A particle in a polyomino of 19 squares

A B C D ·
E F G H I
J K L M N
O P Q R S

A to S are unit squares. Bound the lowest eigenvalue λ of the continuum −∇² in the lettered region, with ψ = 0 on its walls. Which shared edges matter most to the lower bound?

Bounds are rounded outwards (lower ones down, upper ones up). Gaps and losses come from the printed bounds.

Enlarging the region lowers λ, so the enclosing 5×4 box gives λ ≥ π²(1/25 + 1/16) ≥ 1.011. Rounding it into a disc of the same area 19 also lowers it (Faber–Krahn), so λ ≥ 2.4048²π/19 ≥ 0.9562. Along a wall-to-wall chord of length ℓ, the kinetic energy is at least π²/ℓ² per unit probability. Summed over the axis-parallel chords through a point, 1/ℓ² is 1/25 + 1/16 = 41/400 in E, F, G, H, J, K, L, M, O, P, Q and R; 1/16 + 1/16 = 1/8 in A, B, C and D; 1/25 + 1/9 = 34/225 in I, N and S. So λ ≥ 41π²/400 ≥ 1.011.

The inscribed 4×4 rectangle ABCDEFGHJKLMOPQR gives λ ≤ π²/8 ≤ 1.234. A better trial state mixes the normalized ground states of two rectangles, each extended by zero: u₁ on ABCDEFGHJKLMOPQR (4×4, level 1.234) and u₂ on EFGHIJKLMNOPQRS (5×3, level 1.492). Where they overlap, (∫uᵢuⱼ, ∫∇uᵢ·∇uⱼ) is (0.828, 0.839) for u₁u₂. These are rounded to the safe side, and ψ = 5u₁ + 2u₂ has ∫ψ² ≥ 45.56 and ∫|∇ψ|² ≤ 53.598, so λ ≤ 1.177.

Hersch's method gives each shared edge its own number p, and adds p∫ψ² over that edge to the energy on one side and −p∫ψ² on the other, which changes nothing in total. Each square then separates into intervals with these Robin coefficients at their ends (∞ at walls), and λ is at least the lowest square's level. The table gives each interval's two coefficients and its ground state, with rounded constants and coordinates measured within the square, and adds up the exact levels, each rounded down.

square | x ends: ground state | y ends: ground state | level ≥
A | (∞, −0.84): sin(0.682x) | (−0.79, ∞): sin(0.777(1−y)) | 0.464 + 0.604 = 1.068
B | (0.84, −0.15): cos(0.675x − 0.89) | (−0.79, ∞): sin(0.777(1−y)) | 0.455 + 0.604 = 1.059
C | (0.15, 0.4): cos(0.716x − 0.21) | (−0.81, ∞): sin(0.741(1−y)) | 0.512 + 0.548 = 1.060
D | (−0.4, ∞): sin(1.26(1−x)) | (−1.17, ∞): sinh(0.726(1−y)) | 1.598 − 0.528 = 1.070
E | (∞, −0.84): sin(0.682x) | (−0.01, 0.79): cos(0.779y + 0.013) | 0.464 + 0.607 = 1.071
F | (0.84, −0.15): cos(0.675x − 0.89) | (−0.01, 0.79): cos(0.779y + 0.013) | 0.455 + 0.607 = 1.062
G | (0.15, 0.34): cos(0.680x − 0.22) | (−0.03, 0.81): cos(0.771y + 0.039) | 0.462 + 0.594 = 1.056
H | (−0.34, 1.33): sin(0.634(1−x) + 0.44) | (−0.12, 1.17): cos(0.816y + 0.15) | 0.401 + 0.665 = 1.066
I | (−1.33, ∞): sinh(1.03(1−x)) | (−0.16, ∞): sin(1.46(1−y)) | −1.058 + 2.136 = 1.078
J | (∞, −0.85): sin(0.661x) | (0.78, 0.01): cos(0.791y − 0.78) | 0.436 + 0.625 = 1.061
K | (0.85, −0.17): cos(0.659x − 0.91) | (0.78, 0.01): cos(0.791y − 0.78) | 0.434 + 0.625 = 1.059
L | (0.17, 0.27): cos(0.650x − 0.26) | (0.76, 0.03): cos(0.798y − 0.76) | 0.422 + 0.637 = 1.059
M | (−0.27, 0.9): sin(0.564(1−x) + 0.56) | (0.76, 0.12): cos(0.861y − 0.72) | 0.318 + 0.741 = 1.059
N | (−0.9, ∞): sin(0.542(1−x)) | (0.74, 0.16): cos(0.879y − 0.70) | 0.294 + 0.773 = 1.067
O | (∞, −0.85): sin(0.661x) | (∞, −0.78): sin(0.795y) | 0.436 + 0.631 = 1.067
P | (0.85, −0.17): cos(0.659x − 0.91) | (∞, −0.78): sin(0.795y) | 0.434 + 0.631 = 1.065
Q | (0.17, 0.23): cos(0.621x − 0.27) | (∞, −0.76): sin(0.828y) | 0.386 + 0.686 = 1.072
R | (−0.23, 0.89): cos(0.609x + 0.36) | (∞, −0.76): sin(0.828y) | 0.371 + 0.686 = 1.057
S | (−0.89, ∞): sin(0.568(1−x)) | (∞, −0.74): sin(0.861y) | 0.322 + 0.740 = 1.062

Hence λ ≥ 1.056, set by G. Subdividing tightens this. Each row below uses the optimal p on its grid for the lower bound, and Rayleigh–Ritz with piecewise biquadratic functions for the upper one. Graded parts grow as 1:3:5:… from both ends.

parts per side | numbers p | functions | lower | upper | gap/upper | time
1 | 29 | 59 | 1.062 | 1.079 | 1.6% | 7 ms
2 equal | 134 | 269 | 1.0681 | 1.0762 | 0.75% | 20 ms
4 equal | 572 | 1145 | 1.0718 | 1.0756 | 0.35% | 70 ms
8 equal | 2360 | 4721 | 1.0736 | 1.0753 | 0.16% | 0.2 s
8 graded | 2360 | 4721 | 1.07426 | 1.07515 | 0.083% | 0.3 s
16 graded | 9584 | 19169 | 1.07486 | 1.07512 | 0.024% | 1.3 s

The certificate's 1.056 closes 70% of the gap between the chords' 1.011 and the upper bound 1.07512.

The undivided squares give 1.062 with optimal p. Here one edge at a time is held at p = 0, a plain Neumann cut, and the others are re-optimized.

edge | size of its best p | λ ≥ | loss
L–Q | 0.77 | 0.982 | 0.080
C–G | 0.81 | 0.983 | 0.079
H–I | 1.33 | 0.994 | 0.068
D–H | 1.18 | 0.997 | 0.065
J–K | 0.85 | 1.000 | 0.062
E–F | 0.85 | 1.001 | 0.061
B–F | 0.79 | 1.003 | 0.059
K–P | 0.78 | 1.003 | 0.059
M–N | 0.90 | 1.007 | 0.055
M–R | 0.76 | 1.012 | 0.050
G–H | 0.35 | 1.037 | 0.025
L–M | 0.27 | 1.045 | 0.017
O–P | 0.85 | 1.050 | 0.012
A–B | 0.84 | 1.051 | 0.011

No other edge costs more than the last row. The largest p, 1.33 at H–I, isn't the most needed: its two squares hold 8.5% of the best trial state, and those of L–Q hold 21%.